Closing an energy window from both sides: 6 electrons in 6 orbitals of the anion BC#[C-]

The anion C₂H₂B⁻ (SMILES BC#[C-], with its heavy atoms numbered from the left). Bond lengths in Å: B–C2 1.47; C2–C3 1.26. We keep 6 electrons in 6 localized RHF/cc-pVDZ orbitals, and freeze the other 14. Filled in the mean field: 1 = σ(B–C2), 2 = sp(C3), 3 = π(C2–C3). Empty: 4 = π*(C2–C3), 5 = σ*(B–C2), 6 = outer sp(C3). Outer orbitals lie beyond the valence shells.

H = Σ h_pq E_pq + ½ Σ (pq|rs)(E_pq E_rs − δ_qr E_ps), where E_pq = a_p†a_q + b_p†b_q, and a and b annihilate up and down electrons. Our bounds are for this finite model, defined by these rounded integrals, with h_pq = h_qp, (pq|rs) = (qp|rs) = (rs|pq) and all others zero. Repulsion integrals under 3 were replaced by their mean field. All energies are in millihartree.
h11 = −2382, h22 = −2010, h33 = −2051, h44 = −1825, h55 = −1223, h66 = −1023, h12 = 35, h15 = 286, h25 = 25, h26 = 331, h34 = −31, h56 = −13
(11|11) = 685, (11|22) = 223, (11|33) = 380, (11|44) = 403, (11|55) = 608, (11|66) = 203, (22|22) = 617, (22|33) = 376, (22|44) = 440, (22|55) = 214, (22|66) = 536, (33|33) = 453, (33|44) = 469, (33|55) = 358, (33|66) = 332, (44|44) = 518, (44|55) = 381, (44|66) = 386, (55|55) = 589, (55|66) = 195, (66|66) = 497
(13|13) = 26, (14|14) = 32, (15|15) = 127, (23|23) = 27, (24|24) = 54, (26|26) = 119, (34|34) = 129, (35|35) = 11, (36|36) = 9, (45|45) = 21, (46|46) = 19
(11|15) = −71, (11|25) = 8, (11|26) = −23, (11|34) = 126, (11|56) = −22, (22|15) = −35, (22|25) = −23, (22|26) = −150, (22|34) = −121, (22|56) = 18, (33|12) = −5, (33|15) = −79, (33|25) = −7, (33|26) = −71, (33|34) = 12, (44|12) = −5, (44|15) = −94, (44|25) = −10, (44|26) = −103, (44|34) = −4, (55|15) = −54, (55|25) = 7, (55|26) = −22, (55|34) = 116, (55|56) = −23, (66|15) = −29, (66|25) = −19, (66|26) = −117, (66|34) = −104, (66|56) = 16
(12|15) = 4, (13|14) = 27, (13|24) = −4, (13|35) = −12, (13|45) = −20, (14|24) = −10, (14|35) = −16, (14|45) = −24, (15|16) = −7, (15|25) = 3, (15|26) = 6, (15|34) = −42, (23|24) = −35, (23|36) = −6, (23|46) = 13, (24|35) = 3, (24|36) = 10, (24|45) = 3, (24|46) = −20, (25|26) = 10, (25|34) = 9, (26|34) = 49, (26|56) = −8, (34|56) = −12, (35|45) = 14, (36|46) = −12

We want a narrow window on the energy E of the lowest singlet. Is the lower bound or the trial state more at fault? The variational 2-RDM (two-electron reduced density matrix) lower bound, or bootstrap, is a semidefinite program. Its unknowns are the one- and two-body moments (expectation values), and it minimizes ⟨H⟩ under conditions that the true state meets. The moments that it finds, the minimizer, need not be those of any state. They can be taken real, and averaged over spin rotations and the changes of orbitals' signs that leave H unchanged. We start with the sum rules ⟨N⟩ = 6, ⟨E_pq N⟩ = 6⟨E_pq⟩ and ⟨S²⟩ = 0, and with ⟨O†O⟩ ≥ 0 for every O that removes two electrons (the P condition), adds two (Q) or moves one (G). At each step we try further conditions, going on to larger ones, up to a limit, if none gains much. We shortlist them by their results, and from that list keep the cheapest that gains at least two thirds as much as the best. We then try some larger trial states, and take the smallest that would gain more than that condition did. As if full CI were out of reach, we allow at most 148 coefficients.

For orbital 1, say, α1 = a1†a1, β1 = b1†b1, α1′ = 1 − α1, n1 = E11, m1 = 2 − n1, S1 is its spin, and z1, s1 and d1 project on zero, single and double occupation. A configuration lists the number of electrons in each orbital. The upper bound comes from a cheap configuration-interaction (CI) trial state, here CI in the configurations 222000, 220200, 202002, 022020, 211101 and 121110, at −7363.139. Its main configurations, with their weights rounded down, are 222000 96.6%, 220200 2.1%, 202002 0.45%, 022020 0.32%, 211101 0.26%, 121110 0.17%. We start from the minimizer's likeliest configuration, and add others, now and later, in order of their gains in perturbation theory. Numbers are computed in floating point unless they are called proved. Proved bounds are rounded outwards. Unproved energies and gains can be off by 1 in their last digit, as we round them so that they add up. Working uses the printed numbers, an expectation value given without working uses the unrounded moments, and a 0 may be a small number rounded.

Step 1. P, Q and G give −7370.845, which leaves a gap of 7.706. We show a few of the moments, rounded, in units of 10⁻⁴. We mostly pick ones that differ a lot from the trial state's, or that a test below depends on.
moment | meaning | trial state | minimizer
m2 | holes in sp(C3) | 118 | 184
z2 | sp(C3) empty | 46 | 81
m2n4 | holes in sp(C3) times electrons in π*(C2–C3) | 27 | 188
S2·S3 | spin correlation of sp(C3) and π(C2–C3) | −11 | −16
S2·S4 | spin correlation of sp(C3) and π*(C2–C3) | 6 | 15
E42² | a pair from sp(C3) to π*(C2–C3) | 0 | −958
E51² | a pair from σ(B–C2) to σ*(B–C2) | −1121 | −1287
Against the trial state, the minimizer changes the terms of H that move no electrons by +9.58. Among the others, it saves most on moving a pair from sp(C3) to π*(C2–C3) (−5.17), then a pair from σ(B–C2) to σ*(B–C2) (−2.11), then a pair from sp(C3) to outer sp(C3) (−1.99).
With K = n4 + n5 + n6 electrons excited, ⟨K(K − 1)⟩/⟨K⟩ would be 1 for double excitations alone. It is 1.00 in the trial state and 1.54 in the minimizer, whose excitations come in larger bunches.

Erdahl's T1 condition is ⟨O†O + OO†⟩ ≥ 0 for any sum O of products of three annihilators. The three-body terms cancel. T2 is like T1, but for products of a creator followed by two annihilators. The negative eigenvalues of the whole T1 matrix, over spin orbitals, add up to −811 in those units, with most weight on products of the orbitals 234 (9%), 246 (9%), 145 (8%) and 156 (8%). Those of T2 add up to −3898, led by 3†26 (5%), 4†26 (5%), 4†34 (4%) and 6†34 (4%).

To find the numbered tests, we scan thousands of simple inequalities at the minimizer, and pick a few that it breaks, favouring short ones with a large estimated gain.

(1) W = 3 S2·S6 + 2 S2·S3 vanishes unless sp(C3) has an unpaired electron. If only orbital 6 has one too, W ≥ −9/4, and if only 3 has, W ≥ −3/2. If both have, W is 5/4 in the quartet and −5/4 ± ½√7 in the doublets. So, rounding down, W ≥ −(21/8) s2.
⟨(21/8) s2 + 3 S2·S6 + 2 S2·S3⟩ = (21/8)(22) + 3(−16) + 2(−16) = −22.25, which is impossible. The trial state gives 1.6.

(2) The spin of π*(C2–C3) can couple to sp(C3) only while that holds one electron, and S2·S4 is −¾ in a singlet and ¼ in a triplet. So S2·S4 ≤ ¼ s2.
⟨¼ s2 − S2·S4⟩ = ¼(22) − 15 = −9.5, which is impossible. The trial state gives 0.3.

T2′ extends T2 by letting each of its two squares add its own single annihilators, on any of the same orbitals, to O. Braces limit O to some orbitals. Three sets in braces give the orbitals for each of O's three factors. Doublet or quartet limits O to that spin. We can ask that a few orbitals have a positive reduced density matrix, with only the electron numbers and spins that the other orbitals can complete. Its higher moments are new unknowns, shared with any other condition on those orbitals.
A condition's cost is its number of Lagrange multipliers: one for an equation or inequality, and r(r + 1)/2 for each spin block with r rows, which makes 2034 for P, Q and G. Its least eigenvalue is that of its matrix at the current minimizer, in the moments' units, with a row for each distinct product of operators. Its gain is the rise in the bound when we add it and solve again. A density matrix has a row for each allowed state. Higher moments are chosen to make the least eigenvalue as large as possible, even where kept conditions share them.
To search for good orbitals for a type of condition, we estimate the gains of many choices, solve with up to three of the most promising, and list the best. Other candidates may just take the orbitals of a numbered test. In all we solve with 16 conditions, and list 8.
condition | cost | least eigenvalue | gain
(2) alone | 1 | – | 0.119
density matrix of {2,4} | 15 | −4.6 | 0.119
T2 on {2,4} | 39 | −9.3 | 0.058
quartet T2 on {2,3,6} | 45 | −22 | 0.288
T2′ on {2,4} | 81 | −18 | 0.112
density matrix of {2,3,6} | 105 | −1.9 | 0.459
(1) for every choice of orbitals | 120 | – | 0.202
T2 on {2,4}†{2,4}{3,6} | 172 | −18 | 0.424
We keep the density matrix of {2,3,6}, and the gap falls to 7.247.

We can also lower the upper bound. The trial state has 8 coefficients, one for each spin-adapted configuration, and we try some with more.
trial state | coefficients | fall in energy
the same CI with 202200 and 022200 added | 10 | 2.526
the same CI with 202200, 022200, 200202, 020220, 112200, 202011, 211110 and 112011 added | 18 | 3.708
CI with no singly occupied orbital (DOCI) | 20 | −3.221
multireference CISD (up to two electrons moved from 222000, 220200 or 202002) | 112 | 4.063
We move to the same CI with 202200 and 022200 added, at −7365.665, and the gap falls to 4.721.

Step 2.
moment | meaning | trial state | minimizer
z1 | σ(B–C2) empty | 34 | 50
m1m2 | holes in σ(B–C2) times holes in sp(C3) | 0 | 102
n4n5 | electrons in π*(C2–C3) times electrons in σ*(B–C2) | 17 | 116
S1·S5 | spin correlation of σ(B–C2) and σ*(B–C2) | −6 | −7
E51² | a pair from σ(B–C2) to σ*(B–C2) | −1116 | −1290
⟨K(K − 1)⟩/⟨K⟩ is 1.53, against 1.00 in the trial state.

The negative eigenvalues of T1 add up to −720, led by 135 (11%), 246 (10%), 234 (9%) and 145 (8%). Those of T2 add up to −3421, led by 4†15 (4%), 4†34 (4%), 3†34 (3%) and 2†15 (3%).

(3) The spin of σ(B–C2) can't pair fully with π(C2–C3) and σ*(B–C2) at once. They have spin j ≤ 1, and its product with a spin ½ is at least −(j + 1)/2. So S1·(S3 + S5) ≥ −s1.
⟨s1 + S1·S3 + S1·S5⟩ = 8 + (−9) + (−7) = −8, which is impossible. The trial state gives 0.5.

(4) The spin of π*(C2–C3) can couple to σ(B–C2) only while that holds one electron. So S1·S4 ≤ ¼ s1.
⟨¼ s1 − S1·S4⟩ = ¼(8) − 11 = −9, which is impossible. The trial state gives 0.5.

We solve with 16 conditions, and list 8.
condition | cost | least eigenvalue | gain
(4) for every choice of orbitals | 30 | – | 0.131
T2 on {1,4} | 39 | −11 | 0.065
quartet T2 on {1,3,4} | 45 | −8.5 | 0.156
(3) for every choice of orbitals | 60 | – | 0.097
T2′ on {1,4} | 81 | −16 | 0.073
density matrix of {1,3,5} | 105 | −1.1 | 0.385
density matrix of {1,4,5} | 105 | −1.2 | 0.545
T2 on {2,4}†{2,4}{3,6} | 172 | −6.9 | 0.101
We keep the density matrix of {1,4,5}, and the gap falls to 4.176.

trial state | coefficients | fall in energy
the same CI with 200202 and 020220 added | 12 | 0.664
the same CI with 200202, 020220, 202011, 112200, 211110, 112011, 210201 and 002022 added | 20 | 1.330
multireference CISD (up to two electrons moved from 222000, 220200 or 202002) | 112 | 1.537
CISDT (up to three electrons moved from 222000) | 120 | 0.801
We move to the same CI with 200202 and 020220 added, at −7366.329, and the gap falls to 3.512.

Step 3.
moment | meaning | trial state | minimizer
z3 | π(C2–C3) empty | 215 | 240
m1m2 | holes in σ(B–C2) times holes in sp(C3) | 0 | 75
m1n5 | holes in σ(B–C2) times electrons in σ*(B–C2) | 153 | 186
m1n6 | holes in σ(B–C2) times electrons in outer sp(C3) | 0 | 85
E62² | a pair from sp(C3) to outer sp(C3) | −1370 | −1477
Against the trial state, the minimizer changes the terms of H that move no electrons by +5.52. Among the others, it saves most on moving a pair from sp(C3) to outer sp(C3) (−1.27), then two electrons from σ(B–C2) and sp(C3) to π*(C2–C3) (−1.01), then a pair from σ(B–C2) to σ*(B–C2) (−1.00).
⟨K(K − 1)⟩/⟨K⟩ is 1.45, against 1.03 in the trial state.

The negative eigenvalues of T1 add up to −666, led by 234 (14%), 156 (12%), 135 (9%) and 246 (9%). Those of T2 add up to −2948, led by 4†34 (4%), 2†15 (4%), 3†34 (3%) and 4†15 (3%).

(5) An odd number of electrons in σ(B–C2), sp(C3) and σ*(B–C2) leaves a net spin. With Y = m1 − m2 − n5 + 1 and T = S1 + S2 + S5, Y + 2Tz is odd, so its square is at least 1, and averaging over rotations gives 3Y² + 4T² ≥ 3.
⟨Y²⟩ = ⟨1 + 3 m1 − m2 − n5 + 2 z1 + 2 z2 + 2 d5 − 2 m1m2 − 2 m1n5 + 2 m2n5⟩ = 10000 + 3(106) − 189 − 103 + 2(47) + 2(79) + 2(43) − 2(75) − 2(186) + 2(30) = 9902
⟨T²⟩ = ⟨¾ s1 + ¾ s2 + ¾ s5 + 2 S1·S2 + 2 S1·S5 + 2 S2·S5⟩ = ¾(13) + ¾(31) + ¾(16) + 2(−8) + 2(−7) + 2(−2) = 11
⟨3Y² + 4T² − 3⟩ = 3(9902) + 4(11) − 30000 = −250, which is impossible. The trial state gives 108.

(6) This tests the amplitude for moving two electrons from σ(B–C2) and π*(C2–C3) to π(C2–C3) and σ*(B–C2) with the T2 operators u = b3†a3a4, v = b1†a3a5 and w = b2†a3a6, writing (u,v) for ⟨u†v + vu†⟩.
(u,u) = ⟨α3β3′α4 + α3′β3α4′⟩ = ⟨½ m3 − z3 + ⅔ S3·S4⟩ = ½(514) − 240 + ⅔(−22) ≈ 2.3
(v,v) = ⟨β1′α3α5 + β1α3′α5′⟩ = ⟨½ m3 − ¼ m1m3 + ¼ m1n5 − ¼ m3n5 + ⅓ S1·S3 + ⅓ S1·S5 + ⅓ S3·S5⟩ = ½(514) − ¼(67) + ¼(186) − ¼(83) + ⅓(−6) + ⅓(−7) + ⅓(9) ≈ 265
(w,w) = ⟨β2′α3α6 + β2α3′α6′⟩ = ⟨½ m3 − ¼ m2m3 + ¼ m2n6 − ¼ m3n6 + ⅓ S2·S3 + ⅓ S2·S6 + ⅓ S3·S6⟩ = ½(514) − ¼(80) + ¼(271) − ¼(78) + ⅓(−12) + ⅓(−17) + ⅓(5) ≈ 277
(u,v) = ⟨−a5†b3†b1a4⟩ = ⟨−⅓ E31E54 − ⅙ E51E34⟩ = −⅓(189) − ⅙(−130) ≈ −41
(u,w) = ⟨−a6†b3†b2a4⟩ = ⟨−⅓ E32E64 − ⅙ E62E34⟩ = −⅓(−228) − ⅙(223) ≈ 39
(v,w) = ⟨−a6†b1†b2a5⟩ = ⟨−⅓ E12E65 − ⅙ E62E15⟩ = −⅓(−10) − ⅙(−3) ≈ 3.8
For O = 8u + v − w, (O,O) = 64(2.3) + 265 + 277 + 16(−41) − 16(39) − 2(3.8) ≈ −598, which is impossible. The trial state gives 109. Mixing in 598/707 ≈ 85% of the trial state would repair it, so alone it can close at most that much of the gap.

We solve with 15 conditions, and list 8.
condition | cost | least eigenvalue | gain
(6) alone | 1 | – | 0.202
(6) with any coefficients | 6 | −9.7 | 0.208
(5) for every choice of orbitals | 60 | – | 0.093
density matrix of {1,3,5} | 105 | −0.67 | 0.147
T1 on {2,4}{3,6}{1,2,4,6} | 289 | −23 | 0.847
quartet T2 on {1,3,4,5} | 300 | −13 | 0.557
T2 on {2,3,4} | 423 | −11 | 0.134
density matrix of {2,3,4,6} | 860 | −0.68 | 0.835
We keep T1 on {2,4}{3,6}{1,2,4,6}, and the gap falls to 2.665.

trial state | coefficients | fall in energy
the same CI with 202011 and 112200 added | 14 | 0.271
the same CI with 202011, 112200, 211110 and 112011 added | 18 | 0.518
CISD (up to two electrons moved from 222000) | 55 | −0.004
CISDT (up to three electrons moved from 222000) | 120 | 0.137
The condition gained more, so the trial state stays.

Step 4.
moment | meaning | trial state | minimizer
d5 | σ*(B–C2) doubly occupied | 34 | 43
m1m2 | holes in σ(B–C2) times holes in sp(C3) | 0 | 72
m2n5 | holes in sp(C3) times electrons in σ*(B–C2) | 0 | 64
E43² | a pair from π(C2–C3) to π*(C2–C3) | −2891 | −2957
E31E54 | electrons from σ(B–C2) to π(C2–C3) and from π*(C2–C3) to σ*(B–C2) | 159 | 187
⟨K(K − 1)⟩/⟨K⟩ is 1.34, against 1.03 in the trial state.

The negative eigenvalues of T1 add up to −344, led by 135 (12%), 246 (9%), 145 (9%) and 234 (8%). Those of T2 add up to −1764, led by 4†34 (4%), 3†15 (3%), 4†15 (3%) and 5†15 (3%).

(7) This tests the amplitude for moving two electrons from σ(B–C2) and π*(C2–C3) to π(C2–C3) and σ*(B–C2) with the T2 operators u = b5†a1a5, v = b4†a3a5 and w = b5†a1a6.
(u,u) = ⟨α1α5β5′ + α1′α5′β5⟩ = ⟨½ n5 − d5 + ⅔ S1·S5⟩ = 4
(v,v) = ⟨α3β4′α5 + α3′β4α5′⟩ = ⟨½ n5 + ¼ m3n4 − ¼ m3n5 − ¼ n4n5 + ⅓ S3·S4 + ⅓ S3·S5 + ⅓ S4·S5⟩ = 254
(w,w) = ⟨α1β5′α6 + α1′β5α6′⟩ = ⟨½ n6 + ¼ m1n5 − ¼ m1n6 − ¼ n5n6 + ⅓ S1·S5 + ⅓ S1·S6 + ⅓ S5·S6⟩ = 84
(u,v) = ⟨−a3†b5†b4a1⟩ = ⟨−⅓ E31E54 − ⅙ E51E34⟩ = −41
(u,w) = ⟨a6†a5 − a6†a5α1′ − a6†a5β5⟩ = ⟨½ E65 − ½ n5E65 − ⅙ E65m1 − ⅙ E61E15⟩ = 11
(v,w) = 0
For O = 8u + v − w, (O,O) = 64(4) + 254 + 84 + 16(−41) − 16(11) − 2(0) = −238, which is impossible. The trial state gives 149. So alone it can close at most 238/387 ≈ 61% of the gap.

We solve with 13 conditions, and list 7.
condition | cost | least eigenvalue | gain
(7) alone | 1 | – | 0.157
T1 on {1,5}{3,4}{1,5,6} | 157 | −11 | 0.495
T2 on {4,5}†{1,3}{5,6} | 172 | −4.5 | 0.194
quartet T2 on {1,3,4,5} | 300 | −9.6 | 0.252
T2′ on {1,3,5} | 606 | −5.5 | 0.023
density matrix of {2,3,4,6} | 860 | −0.31 | 0.232
T2 on {1,3,4,5}†{1,5}{1,3,4} | 1200 | −14 | 0.288
We keep T1 on {1,5}{3,4}{1,5,6}, and the gap falls to 2.170.

trial state | coefficients | fall in energy
the same CI with 202011, 112200, 211110 and 112011 added | 18 | 0.518
the same CI with 202011, 112200, 211110, 112011, 210201, 002022, 011121 and 022011 added | 23 | 0.727
multireference CISD (up to two electrons moved from 222000 or 220200) | 85 | 0.777
CI with at most two singly occupied orbitals | 110 | −5.936
We move to the same CI with 202011, 112200, 211110 and 112011 added, at −7366.847, and the gap falls to 1.652.

Step 5.
moment | meaning | trial state | minimizer
m1m2 | holes in σ(B–C2) times holes in sp(C3) | 2 | 54
m1m3 | holes in σ(B–C2) times holes in π(C2–C3) | 21 | 34
m1n5 | holes in σ(B–C2) times electrons in σ*(B–C2) | 153 | 168
m1n6 | holes in σ(B–C2) times electrons in outer sp(C3) | 1 | 47
E42E63 | electrons from sp(C3) to π*(C2–C3) and from π(C2–C3) to outer sp(C3) | 116 | 46
Against the trial state, the minimizer changes the terms of H that move no electrons by +3.06. Among the others, it saves most on moving two electrons from sp(C3) and π(C2–C3) to π*(C2–C3) and outer sp(C3) (−0.66), then a pair from sp(C3) to outer sp(C3) (−0.61), then two electrons from σ(B–C2) and π(C2–C3) to π*(C2–C3) and σ*(B–C2) (−0.61).
⟨K(K − 1)⟩/⟨K⟩ is 1.24, against 1.03 in the trial state.

The negative eigenvalues of T1 add up to −200, led by 234 (11%), 246 (10%), 236 (9%) and 145 (7%). Those of T2 add up to −1030, led by 4†34 (4%), 2†26 (3%), 4†26 (3%) and 6†34 (3%).

(8) This tests the amplitude for moving a pair from σ(B–C2) to π(C2–C3) with the T2 operators u = b3†a1a5, v = b1†a3a5 and w = b2†a3a5.
(u,u) = ⟨α1β3′α5 + α1′β3α5′⟩ = ⟨½ m1 − ¼ m1m3 − ¼ m1n5 + ¼ m3n5 + ⅓ S1·S3 + ⅓ S1·S5 + ⅓ S3·S5⟩ = ½(103) − ¼(34) − ¼(168) + ¼(33) + ⅓(−13) + ⅓(−7) + ⅓(4) ≈ 3.9
(v,v) = ⟨β1′α3α5 + β1α3′α5′⟩ = ⟨½ m3 − ¼ m1m3 + ¼ m1n5 − ¼ m3n5 + ⅓ S1·S3 + ⅓ S1·S5 + ⅓ S3·S5⟩ = ½(493) − ¼(34) + ¼(168) − ¼(33) + ⅓(−13) + ⅓(−7) + ⅓(4) ≈ 266
(w,w) = ⟨β2′α3α5 + β2α3′α5′⟩ = ⟨½ m3 − ¼ m2m3 + ¼ m2n5 − ¼ m3n5 + ⅓ S2·S3 + ⅓ S2·S5 + ⅓ S3·S5⟩ = ½(493) − ¼(58) + ¼(43) − ¼(33) + ⅓(−13) + ⅓(3) + ⅓(4) = 232.5
(u,v) = ⟨−a3†b3†b1a1⟩ = ⟨−½ E31²⟩ = −½(66) = −33
(u,w) = ⟨−a3†b3†b2a1⟩ = ⟨−½ E31E32⟩ = −½(−39) = 19.5
(v,w) = ⟨b2†b1α3′ − b2†b1α5⟩ = ⟨⅓ E21m3 − ⅓ E21n5 − ⅙ E23E31 − ⅙ E51E25⟩ = ⅓(4) − ⅓(0) − ⅙(−5) − ⅙(−5) = 3
For O = 16u + 2v − w, (O,O) = 256(3.9) + 4(266) + 232.5 + 64(−33) − 32(19.5) − 4(3) ≈ −453, which is impossible. The trial state gives 309.

We solve with 13 conditions, and list 6.
condition | cost | least eigenvalue | gain
(8) with any coefficients | 6 | −1.7 | 0.057
T2 on {2,5,6}†{2,6}{3,4} | 378 | −8.4 | 0.147
T2 on {2,5,6} | 423 | −2.0 | 0.003
T1 on {3,4}{1,2,3,6}{1,2,4,6} | 573 | −7.3 | 0.414
T2′ on {1,2,5} | 606 | −3.0 | 0.009
T2 on {1,3,4,5}†{1,5}{1,3,4} | 1200 | −2.8 | 0.043
We keep T1 on {3,4}{1,2,3,6}{1,2,4,6}, and the gap falls to 1.238.

trial state | coefficients | fall in energy
the same CI with 210201 and 002022 added | 20 | 0.148
the same CI with 210201, 002022, 220020 and 022011 added | 22 | 0.212
the same CI with 210201, 002022, 220020, 022011, 011121, 102210, 112020 and 101112 added | 28 | 0.311
multireference CISD (up to two electrons moved from 222000, 220200 or 202002) | 112 | 0.355
The condition gained more, so the trial state stays.

Step 6.
moment | meaning | trial state | minimizer
m1m2 | holes in σ(B–C2) times holes in sp(C3) | 2 | 54
m1n6 | holes in σ(B–C2) times electrons in outer sp(C3) | 1 | 52
n4n5 | electrons in π*(C2–C3) times electrons in σ*(B–C2) | 22 | 40
E13E54 | electrons from π(C2–C3) to σ(B–C2) and from π*(C2–C3) to σ*(B–C2) | 13 | 24
E62E43 | electrons from sp(C3) to outer sp(C3) and from π(C2–C3) to π*(C2–C3) | −968 | −1029
⟨K(K − 1)⟩/⟨K⟩ is 1.23, against 1.03 in the trial state.

The negative eigenvalues of T1 add up to −148, led by 234 (12%), 156 (10%), 145 (9%) and 345 (9%). Those of T2 add up to −725, led by 2†15 (5%), 4†15 (4%), 4†34 (4%) and 3†15 (4%).

(9) This tests the amplitude for moving two electrons from π(C2–C3) and π*(C2–C3) to σ(B–C2) and σ*(B–C2) with the T2 operators u = b4†a1a5, v = b1†a1a3 and w = b5†a3a5.
(u,u) = ⟨α1β4′α5 + α1′β4α5′⟩ = ⟨½ n5 + ¼ m1n4 − ¼ m1n5 − ¼ n4n5 + ⅓ S1·S4 + ⅓ S1·S5 + ⅓ S4·S5⟩ = ½(96) + ¼(49) − ¼(168) − ¼(40) + ⅓(4) + ⅓(−7) + ⅓(−12) = 3.25
(v,v) = ⟨α1β1′α3 + α1′β1α3′⟩ = ⟨½ m1 − z1 + ⅔ S1·S3⟩ = ½(100) − 39 + ⅔(−12) = 3
(w,w) = ⟨α3α5β5′ + α3′α5′β5⟩ = ⟨½ n5 − d5 + ⅔ S3·S5⟩ = ½(96) − 37 + ⅔(4) ≈ 13.7
(u,v) = ⟨−a5†b1†b4a3⟩ = ⟨−⅙ E13E54 − ⅓ E53E14⟩ = −⅙(24) − ⅓(3) = −5
(u,w) = ⟨−a1†b5†b4a3⟩ = ⟨−⅓ E13E54 − ⅙ E53E14⟩ = −⅓(24) − ⅙(3) = −8.5
(v,w) = ⟨a1†b5†b1a5⟩ = ⟨−⅔ S1·S5⟩ = −⅔(−7) ≈ 4.7
For O = 4u + 2v + w, (O,O) = 16(3.25) + 4(3) + 13.7 + 16(−5) + 8(−8.5) + 4(4.7) = −51.5, which is impossible. The trial state gives 36.

We solve with 19 conditions, and list 9. From a long list like this one we also drop some at random, but never the best of all.
condition | cost | least eigenvalue | gain
density matrix of {1,2,5} | 105 | −0.38 | 0.048
T2 on {1,4,5}†{1,3}{3,5} | 276 | −2.9 | 0.015
T2 on {2,5,6}†{2,6}{3,4} | 378 | −1.1 | 0.007
T2 on {1,2,5} | 423 | −3.7 | 0.010
density matrix of {1,2,5,6} | 860 | −0.44 | 0.186
quartet T2 on {1,2,3,4,5} | 1275 | −7.8 | 0.177
density matrices of {1,2,5,6} and {1,3,4,5} | 1720 | −0.44 | 0.308
all of T1 | 2695 | −12 | 0.328
quartet T2 on {1,3,4,5,6}†{1,3,4,5,6}{2,3,4,5,6} | 2850 | −5.1 | 0.199
The last addition has cut the gain of T2 on {2,5,6}†{2,6}{3,4} from 0.147 to 0.007. We keep the density matrices of {1,2,5,6} and {1,3,4,5}, and the gap falls to 0.930.

trial state | coefficients | fall in energy
the same CI with 210201 and 002022 added | 20 | 0.148
the same CI with 210201, 002022, 220020 and 022011 added | 22 | 0.212
the same CI with 210201, 002022, 220020, 022011, 011121, 102210, 112020 and 101112 added | 28 | 0.311
multireference CISD (up to two electrons moved from 222000 or 220200) | 85 | 0.259
We move to the same CI with 210201, 002022, 220020, 022011, 011121, 102210, 112020 and 101112 added, at −7367.158, and the gap falls to 0.619.

We stop here, at our limit of six steps.

These six additions cost 2949. Leaving out each addition in turn would lose 0.015, 0.000, 0.003, 0.028, 0.195 and 0.308. So the density matrix of {1,4,5} could now be dropped. For comparison, with the last trial state, P, Q and G would leave 0.605 with all of T1 at a cost of 2695, or 0.176 with all of T2′ at a cost of 30201.

For the conditions that we kept, the Lagrange multipliers write H as a constant plus terms with nonnegative expectation values (a sum-of-squares certificate, too long to print). Rounding them and the trial state, checking in exact arithmetic and rounding the result outwards proves −7367.777 ≤ E ≤ −7367.158.
Evaluating the certificate in the trial state shows where the remaining gap is, rounded so as to add up: 0.018 in P, 0.035 in Q, 0.350 in G, 0.018 in the density matrix of {2,3,6}, 0.003 in the density matrix of {1,4,5}, 0.011 in T1 on {2,4}{3,6}{1,2,4,6}, 0.016 in T1 on {1,5}{3,4}{1,5,6}, 0.078 in T1 on {3,4}{1,2,3,6}{1,2,4,6} and 0.090 in the density matrices of {1,2,5,6} and {1,3,4,5}. Full CI, which is affordable here, gives −7367.295, so 0.137 of the gap is the trial state's own error.